Random isotopes in a harmonic square lattice: the zero-point energy

Atoms of mass 1 on an infinite square lattice move in two dimensions. A spring along the unit vector d costs ½K(d·(x_i − x_j))², with K = 4 to first neighbours (2 springs per atom) and K = 1 to second neighbours (2 springs per atom). Independently, with probability 1/2, each atom has its mass multiplied by 1/4.
Bound the quantum ground-state energy per atom, e, with ħ = 1.

Bounds and ranges, including those in percent, are rounded outwards (lower ends down, upper ends up). Gaps and other percentages come from the printed bounds.

Let ξ = 1 or 4 be the factor on an atom's inverse mass, so that ξ_k = ⟨ξᵏ⟩ = 5/2, 17/2, 65/2, 257/2, 1025/2. With D the force-constant matrix in mass-weighted coordinates, e = ½ tr √D per atom. This is 2.9834 to 2.9839 if every ξ = 1, and 5.9669 to 5.9677 if every ξ = 4. It is jointly concave in the ξ's and, as a trace norm, jointly convex in their square roots. By Jensen's inequality, the uniform crystal with ξ = 5/2 gives e ≤ 4.718, and that with ξ = 9/4 = ⟨√ξ⟩² gives e ≥ 4.475. The latter is also the energy of two pure domains, up to rounding.

At most μ₀ = 2 modes per atom can have ω > 0. The moments μ_k = tr Dᵏ per atom are sums over closed walks on the atoms. Staying has the matrix weight Σ K ddᵀ/m, and stepping along a spring −K ddᵀ/m. Using one atom j times brings a factor ξ_j:
μ₁ = 20ξ₁ = 50
μ₂ = 200ξ₂ + 68ξ₁² = 2125
μ₃ = 2000ξ₃ + 2040ξ₁ξ₂ = 108350
μ₄ = 20000ξ₄ + 27200ξ₁ξ₃ + 14628ξ₂² + 2568ξ₁²ξ₂ + 192ξ₁⁴ = 5980798
μ₅ = 200000ξ₅ + 340000ξ₁ξ₄ + 391400ξ₂ξ₃ + 64200ξ₁²ξ₃ + 64200ξ₁ξ₂² + 9600ξ₁³ξ₂ − 160ξ₁⁵ = 345745375

Now 2e sums ω over the modes, and μ_k sums ω²ᵏ. By Hölder's inequality, e ≤ ½√(μ₀μ₁) ≤ 5.0000 and e ≥ ½√(μ₁³/μ₂) ≥ 3.8348. Polynomials that are nonnegative for ω ≥ 0 and have no odd power beyond ω, summed over the modes, do better:
(ω − 3)²(ω − 7)²(ω² + 20ω + 121) = ω⁶ − 137ω⁴ + 9223ω² − 42000ω + 53361 ≥ 0, so 84000e ≤ 53361μ₀ + 9223μ₁ − 137μ₂ + μ₃, or e ≤ 4.5845.
ω(ω − 5)²(ω − 8)²(209ω³ + 5434ω² + 50441ω + 175760) = 209ω⁸ − 38802ω⁶ + 2673089ω⁴ − 102084800ω² + 281216000ω ≥ 0, so 562432000e ≥ 102084800μ₁ − 2673089μ₂ + 38802μ₃ − 209μ₄, or e ≥ 4.2283.

Such polynomials with n double roots need the moments up to μ_2n, and the best roots are Gauss nodes. The moments are exact, from an expansion in the fluctuations of ξ with the listed number of terms.
n | μ_2n/μ_(2n−1) | terms | e ≥ | e ≤ | gap/upper bound | seconds from n − 1 to n
2 | 55.2 | 966 | 4.261 | 4.580 | 7.0% | 0.009
3 | 59.7 | 7846 | 4.398 | 4.526 | 2.8% | 0.03
4 | 62.3 | 58676 | 4.443 | 4.509 | 1.5% | 0.2
5 | 64.1 | 413824 | 4.465 | 4.502 | 0.82% | 2
6 | 65.4 | 2858596 | 4.4758 | 4.4984 | 0.50% | 16
In all, 4.4758 ≤ e ≤ 4.4984.

The random mixture lies at most 0.52% above two pure domains. At other probabilities, with n = 5 or the domains for the lower bound:
probability | μ₁ | μ₂ | e ≥ | e ≤ | excess over domains
0.1 | 26 | 614.92 | 3.2817 (domains) | 3.2964 | at most 0.45%
0.25 | 35 | 1158.25 | 3.7292 (domains) | 3.7519 | at most 0.61%
0.75 | 65 | 3168.25 | 5.2210 (domains) | 5.2423 | at most 0.41%
0.9 | 74 | 3830.92 | 5.6685 (domains) | 5.6816 | at most 0.24%